A particle on a tetrahedron with two leads

A particle hops with amplitude −1 along the bonds 1–2, 1–3, 1–4, 2–3, 2–4, 3–4, and along semi-infinite chains: two at site 2. The graph's sites have energies ε, and the chains' sites 0. Is the bottom of the spectrum, E₀, a bound state below the band edge −2?
  (a) ε = (0, 0, 0, 0)
  (b) ε = (1, 0, −1, 0)
  (c) ε = (2, 0, 1, 2)
  (d) ε = (0, 1, −1, 0)

Bounds are rounded outwards (lower ones down, upper ones up). Percentages come from the rounded numbers as printed.

(a) No hopping is positive, so for any positive ψ, H minus the ratios Hψ/ψ is a sum of squares. The least ratio is therefore a lower bound, even if ψ is not normalizable. Let ψ change by a factor x with each step out along a chain, where the ratio is then −x − 1/x. With x = 4/11 and ψ = (24, 29, 24, 24), Hψ on the graph is
  −29 − 24 − 24 = −77, −24 − 24 − 24 − 232/11 = −1024/11, −24 − 29 − 24 = −77, −24 − 29 − 24 = −77
The least ratio is −1024/319 there and −137/44 outside, so E₀ ≥ −1024/319 ≥ −3.2101.

For an upper bound, take x = 1/3 and ψ = (5, 6, 5, 5). A chain at site i has the amplitudes ψᵢx, ψᵢx², …, which add ψᵢ²x²/(1 − x²) to the squared norm and −2ψᵢ²x/(1 − x²) to the energy. Over the chains Σψᵢ² = 72, so ⟨H⟩ = [−2(30 + 25 + 25 + 30 + 30 + 25) − 72·(3/4)]/[111 + 72·(1/8)] = −16/5 = −3.2. As that is below −2, the particle binds.

Hence −3.2101 ≤ E₀ ≤ −3.2, a gap of 0.84% of the trial state's binding energy (3.2 − 2 = 1.2). Numerically (uncertified) E₀ ≈ −3.2006, so the lower bound has 94% of the slack.

(b) With x = 1/3 and ψ = (13, 19, 21, 16), Hψ is
  13 − 19 − 21 − 16 = −43, −13 − 21 − 16 − 38/3 = −188/3, −21 − 13 − 19 − 16 = −69, −13 − 19 − 21 = −53
The least ratio is −53/16 there and −10/3 outside, so E₀ ≥ −10/3 ≥ −3.3334.

For an upper bound, take x = 1/3 and ψ = (5, 7, 8, 6). Over the chains Σψᵢ² = 98, so ⟨H⟩ = [−2(35 + 40 + 30 + 56 + 42 + 48) + 25 − 64 − 98·(3/4)]/[174 + 98·(1/8)] = −2458/745 ≤ −3.2993. As that is below −2, the particle binds.

Hence −3.3334 ≤ E₀ ≤ −3.2993, a gap of 2.6% of the trial state's binding energy (3.2993 − 2 = 1.2993). Numerically E₀ ≈ −3.3005, so the lower bound has 96% of the slack.

(c) With x = 1/2 and ψ = (9, 20, 11, 9), Hψ is
  18 − 20 − 11 − 9 = −22, −9 − 11 − 9 − 20 = −49, 11 − 9 − 20 − 9 = −27, 18 − 9 − 20 − 11 = −22
The least ratio is −27/11 there and −5/2 outside, so E₀ ≥ −5/2 = −2.5.

For an upper bound, take x = 1/2 and ψ = (4, 9, 5, 4). Over the chains Σψᵢ² = 162, so ⟨H⟩ = [−2(36 + 20 + 16 + 45 + 36 + 20) + 32 + 25 + 32 − 162·(4/3)]/[138 + 162·(1/3)] = −473/192 ≤ −2.4635. As that is below −2, the particle binds.

Hence −2.5 ≤ E₀ ≤ −2.4635, a gap of 7.9% of the trial state's binding energy (2.4635 − 2 = 0.4635). Numerically E₀ ≈ −2.4640, so the lower bound has 99% of the slack.

(d) With x = 4/11 and ψ = (16, 15, 21, 16), Hψ is
  −15 − 21 − 16 = −52, 15 − 16 − 21 − 16 − 120/11 = −538/11, −21 − 16 − 15 − 16 = −68, −16 − 15 − 21 = −52
The least ratio is −538/165 there and −137/44 outside, so E₀ ≥ −538/165 ≥ −3.2607.

For an upper bound, take x = 1/3 and ψ = (3, 3, 4, 3). Over the chains Σψᵢ² = 18, so ⟨H⟩ = [−2(9 + 12 + 9 + 12 + 9 + 12) + 9 − 16 − 18·(3/4)]/[43 + 18·(1/8)] = −586/181 ≤ −3.2375. As that is below −2, the particle binds.

Hence −3.2607 ≤ E₀ ≤ −3.2375, a gap of 1.9% of the trial state's binding energy (3.2375 − 2 = 1.2375). Numerically E₀ ≈ −3.2406, so the lower bound has 87% of the slack.